BeB⁸⁺ at a bond length of 2, lowest π state: bounding the mean distance from the nucleus of charge 4 from both sides by a moment bootstrap

An electron moves around two fixed nuclei on the z axis: A, of charge 5, at z = −1, and B, of charge 4, at z = 1. The boron nucleus is A, not B. The electron's distances are a from A and b from B. E is the lowest level with angular momentum 1 about the z axis. In atomic units, without the constant Coulomb energy between A and B,
  H = −∇²/2 + V, with V = −5/a − 4/b.
Take it as known from a trial state that E ≤ −5.1349. The trial state's other means are not bounds, however. The task is to bound the mean distance from the nucleus of charge 4 in the exact state, without a basis set.

The configurations are |a − b| ≤ 2 ≤ a + b. Let c = (a² + b² − 4)/(2ab), the cosine of the angle between the directions to A and B. The lowest state is unique and has no nodes beyond those that its symmetry forces, so it is χ times a function of a and b, where χ = x + iy. As ∇²χ = 0, ∇²(χf) = χΔf, where Δf = ∇²f + 2∇χ·∇f/χ. Then
  |∇a|² = 1, |∇b|² = 1, ∇a·∇b = c, Δa = 4/a, Δb = 4/b.
The quantity to bound is the mean of O = b. In the trial state, which comes from a large variational calculation, this mean is about 1.94 (computed).

Let ψ be the lowest state, ⟨X⟩ the mean of X with weight |ψ|², and g = ∇ ln(ψ/χ). For any function f, ⟨f(H − E)⟩ = 0, which after integrating by parts reads
  ⟨f|g|²/2 + f(V − E) − Δf/4⟩ = 0.
For any vector field Y, integrating by parts gives
  ⟨Y·g + div Y/2⟩ = 0,
where div includes the weight |χ|², so that div(h∇v) = ∇h·∇v + hΔv. Here Y and ∇f must stay bounded near the charges, have no jumps, and grow at most like a power, so that no boundary term is left. The bootstrap keeps a few of these identities, forgets that they come from a wave function, and allows any probability distribution of the configuration and of g that satisfies them. The bound is the most extreme mean of any allowed distribution. An identity that this distribution already satisfies can't improve it alone. One that it violates may not either, if other distributions tie with it. To prove a bound, add the identities with multipliers, so that f and Y become sums. Completing the square in g gives
  ⟨f(V − E) − Δf/4 + div Y/2 − |Y|²/(2f)⟩ ≤ 0, provided that f ≥ 0.
As f ≥ 0, this stays true with E raised to −5.1349. Call the function in these brackets U. Then if O + U ≥ C everywhere, ⟨O⟩ ≥ C, and if O − U ≤ C everywhere, ⟨O⟩ ≤ C. “Proved” means that this was verified rigorously for all configurations by Bernstein subdivision. Proved bounds are rounded outwards. Limits are for ε → 0⁺, and a vanishing probability can still add to a mean that is large there. The distributions are rounded, so they meet even the kept identities only to within about 3% of their terms.

Each round scans a list of 27 simple identities (26 for the upper bound) for single additions, taking each f with its matching Y. It also looks for groups, by adding all the identities up to some degree and, if they gain, dropping the least useful in turn. It sets aside additions that gain too little, are numerically doubtful, or would bring more than 6 new identities or 14 in all. Of the rest it keeps the one with the largest estimate of ln(old gap/new gap)/(n + 1), even if another has a better bound. Here n is the number of identities added, and the gap is to the trial state's mean of O. Any other additions shown are picked afterwards, and only if their bounds are worse and don't nearly tie. The tests on the distributions also come afterwards, and play no part in the choice.

First the lower bound. Start with (1), (2) and (3):
  (1) f = 1: ⟨|g|²⟩/2 − 5⟨1/a⟩ − 4⟨1/b⟩ − E = 0.
  (2) Y = ∇a: ⟨∇a·g⟩ + 2⟨1/a⟩ = 0.
  (3) Y = ∇b: ⟨∇b·g⟩ + 2⟨1/b⟩ = 0.
With f = 0.01 and Y = 0.03∇a + 0.06∇b, ⟨O⟩ ≥ 0.21 is proved.

Round 1. Some of the candidate identities:
  (4) f = a²: ⟨a²|g|²⟩/2 − 5/2 − 4⟨a²/b⟩ − 5⟨a⟩ − E⟨a²⟩ = 0.
  (5) Y = a²∇a: ⟨a²∇a·g⟩ + 3⟨a⟩ = 0.
  (6) Y = a²∇b: ⟨a²∇b·g⟩ + 2⟨a²/b⟩ + ⟨ac⟩ = 0.
  (7) f = a: ⟨a|g|²⟩/2 − ⟨1/a⟩ − 5 − 4⟨a/b⟩ − E⟨a⟩ = 0.
  (8) Y = a∇a: ⟨a∇a·g⟩ + 5/2 = 0.
  (9) Y = a∇b: ⟨a∇b·g⟩ + 2⟨a/b⟩ + ⟨c⟩/2 = 0.
Adding identities to those kept so far would give (computed):
  (4), (5) and (6): ⟨O⟩ ≥ 1.58
  (7), (8) and (9): ⟨O⟩ ≥ 1.43
Keep (4), (5) and (6). Leaving one of them out would give, for example (computed):
  (4) and (5) alone: ⟨O⟩ ≥ 0.67
With f = 0.8 + 0.228a² and Y = (2.2 − 0.07a²)∇a + (0.34 + 0.8a²)∇b, ⟨O⟩ ≥ 1.56 is proved.
The allowed distribution with the smallest ⟨O⟩ is about this one (computed), which no wave function has:
  probability 0.629 at a = 0.8, b = 1.87 (on the side of A), with g = −2.28∇a − 0.901∇b
  probability 0.3 at a = 1.96, b = 0.73 (on the side of B), with g = −1.15∇a − 2.04∇b
  probability 0.071 at a = 0.58, b = 2.58 (on the axis, on the side of A), with g = −2.48∇a − 0.69∇b
  probability 0.23ε² at a = 1/ε, b = 1/ε + 2 (far away, on the axis, on the side of A), with g = 0.31∇a − 3.51∇b

Round 2. Some of the candidate identities, tested on this distribution with E = −5.1349:
  (7) as above.
    Here the left side is 3.56 − 1.06 − 5.00 − 4.36 + 5.81 ≈ −1.05.
Adding identities to those kept so far would give (computed):
  (7): ⟨O⟩ ≥ 1.64
Keep (7). With f = 1.24 − 0.2a + 0.33a² and Y = (3 − 0.09a²)∇a + (0.38 + a²)∇b, ⟨O⟩ ≥ 1.63 is proved.
One more round was tried, but did not end in a better proved bound.

Now the upper bound. Start with (1), (2) and (3).
No bound is found with these alone, so the search first adds (10) and (11):
  (10) f = b: ⟨b|g|²⟩/2 − ⟨1/b⟩ − 4 − 5⟨b/a⟩ − E⟨b⟩ = 0.
  (11) Y = b∇a: ⟨b∇a·g⟩ + 2⟨b/a⟩ + ⟨c⟩/2 = 0.
With f = 0.0006 + 0.5025b and Y = (1.26b − 0.006)∇a + 0.294∇b, ⟨O⟩ ≤ 2.099 is proved.
The allowed distribution with the largest ⟨O⟩ is about this one (computed), which no wave function has:
  probability 0.997 at a = 2.7, b = 0.7 (on the axis, on the side of B), with g = −2.49∇a − 0.834∇b
  probability 0.003 at a = 1.989, b = 0.011 (between A and B, on the side of B), with g = −1.3∇a − 48∇b
  probability 1.4ε at a = 1/ε + 2, b = 1/ε (far away, on the axis, on the side of B), with g = −2.51∇a
  probability 1.2ε at a = ε, b = 2 + ε (at A), with g = −2.5∇a − 0.29∇b

Round 1. Some of the candidate identities, tested on this distribution with E = −5.1349:
  (12) Y = b∇b: ⟨b∇b·g⟩ + 5/2 = 0.
    Here the left side is −5.84 + 2.50 ≈ −3.34.
  (9) as above.
    Here the left side is −12.7 + 8.8 + 0.5 ≈ −3.4.
Adding identities to those kept so far would give (computed):
  (12): ⟨O⟩ ≤ 2.033
  (9): ⟨O⟩ ≤ 2.092
Keep (12). With f = 0.0008 + 0.478b and Y = (1.2b − 0.007)∇a + (0.28 − 0.023b)∇b, ⟨O⟩ ≤ 2.035 is proved.
The allowed distribution with the largest ⟨O⟩ is about this one (computed), which no wave function has:
  probability 0.737 at a = 1.67, b = 2.34 (on the side of A), with g = −2.5∇a − 0.2∇b
  probability 0.14 at a = 2.7, b = 0.7 (on the axis, on the side of B), with g = −2.48∇a − 0.787∇b
  probability 0.12 at a = 0.15, b = 1.85 (between A and B, on the side of A), with g = −2.5∇a − 0.27∇b
  probability 0.003 at a = 1.975, b = 0.025 (between A and B, on the side of B), with g = −1.8∇a − 21.9∇b

Round 2. Some of the candidate identities, tested on this distribution with E = −5.1349:
  (4) as above.
    Here the left side is 14.8 − 2.5 − 11.2 − 8.2 + 15.9 ≈ 8.8.
  (5) as above.
    Here the left side is −8.47 + 4.90 ≈ −3.57.
  (6) as above.
    Here the left side is −6.78 + 5.61 + 1.03 ≈ −0.14.
  (13) f = b³: ⟨b³|g|²⟩/2 − 9⟨b⟩/2 − 5⟨b³/a⟩ − 4⟨b²⟩ − E⟨b³⟩ = 0.
    Here the left side is 34.4 − 9.2 − 53.7 − 18.1 + 52.6 ≈ 6.0.
  (14) Y = b³∇a: ⟨b³∇a·g⟩ + 2⟨b³/a⟩ + 3⟨b²c⟩/2 = 0.
    Here the left side is −26.5 + 21.5 + 2.8 ≈ −2.2.
  (15) Y = b³∇b: ⟨b³∇b·g⟩ + 7⟨b²⟩/2 = 0.
    Here the left side is −13.2 + 15.8 ≈ 2.6.
  (9) as above.
    Here the left side is −3.24 + 2.63 + 0.21 ≈ −0.40.
  (8) as above.
    Here the left side is −4.37 + 2.50 ≈ −1.87.
Adding identities to those kept so far would give (computed):
  (4), (5) and (6): ⟨O⟩ ≤ 2.014
  (13), (14) and (15): ⟨O⟩ ≤ 2.025
  (4), (5) and (9): ⟨O⟩ ≤ 2.006
  (8): ⟨O⟩ ≤ 2.026
  (9): no gain (meaning under about 1% of what is left to gain)
Keep (4), (5) and (9). Leaving one of them out would give, for example (computed):
  (4) and (5) alone: ⟨O⟩ ≤ 2.028
  (4) and (9) alone: ⟨O⟩ ≤ 2.017
With f = −0.011 + 0.765b + 0.0094a² and Y = (−0.2 + 2b − 0.03a²)∇a + (0.446 + 0.15a + 0.02b)∇b, ⟨O⟩ ≤ 2.009 is proved.
The allowed distribution with the largest ⟨O⟩ is about this one (computed), which no wave function has:
  probability 0.669 at a = 0.9, b = 2.22 (on the side of A), with g = −2.49∇a − 0.37∇b
  probability 0.13 at a = 0.365, b = 1.635 (between A and B, on the side of A), with g = −2.47∇a − 0.43∇b
  probability 0.12 at a = 2.4, b = 0.97 (on the side of B), with g = −2∇a − 1.05∇b
  probability 0.068 at a = 0.78, b = 2.78 (on the axis, on the side of A), with g = −2.52∇a − 0.29∇b
  probability 0.013 at a = 1.83, b = 0.17 (between A and B, on the side of B), with g = −0.26∇a − 4.81∇b
  probability 0.05ε² at a = 1/ε + 2, b = 1/ε (far away, on the axis, on the side of B), with g = 3.19∇a

Round 3. Some of the candidate identities, tested on this distribution with E = −5.1349:
  (7) as above.
    Here the left side is 3.79 − 1.24 − 5.00 − 3.02 + 5.21 ≈ −0.26.
  (8) as above.
    Here the left side is −2.49 + 2.50 ≈ 0.01.
  (16) Y = b²∇b: ⟨b²∇b·g⟩ + 3⟨b⟩ = 0.
    Here the left side is −5.65 + 6.02 ≈ 0.37.
  (17) f = b²: ⟨b²|g|²⟩/2 − 5/2 − 5⟨b²/a⟩ − 4⟨b⟩ − E⟨b²⟩ = 0.
    Here the left side is 15.3 − 2.5 − 26.7 − 8.0 + 22.3 ≈ 0.4.
  (18) Y = b²∇a: ⟨b²∇a·g⟩ + 2⟨b²/a⟩ + ⟨bc⟩ = 0.
    Here the left side is −11.1 + 10.7 + 0.7 ≈ 0.3.
Adding identities to those kept so far would give (computed):
  (7) and (8): ⟨O⟩ ≤ 1.977
  (16): ⟨O⟩ ≤ 2.004
  (16), (17) and (18): ⟨O⟩ ≤ 1.997
Keep (7) and (8). Leaving one of them out would give, for example (computed):
  (8) alone: no gain
  (7) alone: no gain
With f = 0.7568 − 0.336a + 0.908b + 0.016a² and Y = (1.47 − 0.9a + 2.4b − 0.05a²)∇a + (0.716 + 0.37a − 0.007b)∇b, ⟨O⟩ ≤ 1.979 is proved.
The allowed distribution with the largest ⟨O⟩ is about this one (computed), which no wave function has:
  probability 0.445 at a = 1.15, b = 2.34 (on the side of A), with g = −2.38∇a − 0.45∇b
  probability 0.27 at a = 0.6, b = 1.97 (on the side of A), with g = −2.4∇a − 0.39∇b
  probability 0.13 at a = 2.08, b = 1.45 (on the side of B), with g = −1.98∇a − 1.02∇b
  probability 0.076 at a = 0.65, b = 1.35 (between A and B, on the side of A), with g = −2.32∇a − 0.53∇b
  probability 0.04 at a = 0.27, b = 2.27 (on the axis, on the side of A), with g = −2.45∇a − 0.29∇b
  probability 0.039 at a = 1.45, b = 0.55 (between A and B, on the side of B), with g = −1.72∇a − 1.56∇b

Round 4. Some of the candidate identities, tested on this distribution with E = −5.1349:
  (17) as above.
    Here the left side is 13.6 − 2.5 − 24.9 − 7.9 + 21.1 ≈ −0.6.
  (18) as above.
    Here the left side is −10.4 + 10.0 + 0.6 ≈ 0.2.
  (6) as above.
    Here the left side is −2.01 + 1.73 + 0.30 ≈ 0.02.
  (19) Y = ab∇b: ⟨ab∇b·g⟩ + 5⟨a⟩/2 + ⟨bc⟩/2 = 0.
    Here the left side is −2.88 + 2.65 + 0.32 ≈ 0.09.
  (16) as above.
    Here the left side is −5.59 + 5.93 ≈ 0.34.
Adding identities to those kept so far would give (computed):
  (17) and (18): ⟨O⟩ ≤ 1.970
  (6): no gain
  (19): ⟨O⟩ ≤ 1.975
  (16): ⟨O⟩ ≤ 1.976
Keep (17) and (18). Leaving one of them out would give, for example (computed):
  (17) alone: ⟨O⟩ ≤ 1.976
  (18) alone: ⟨O⟩ ≤ 1.975
With f = 0.8068 − 0.28a + 0.6843b − 0.006a² + 0.121b² and Y = (1.915 − 0.8a + 1.5b − 0.1a² + 0.4b²)∇a + (0.469 + 0.36a + 0.21b)∇b, ⟨O⟩ ≤ 1.972 is proved.

Together, 1.63 ≤ ⟨O⟩ ≤ 1.972.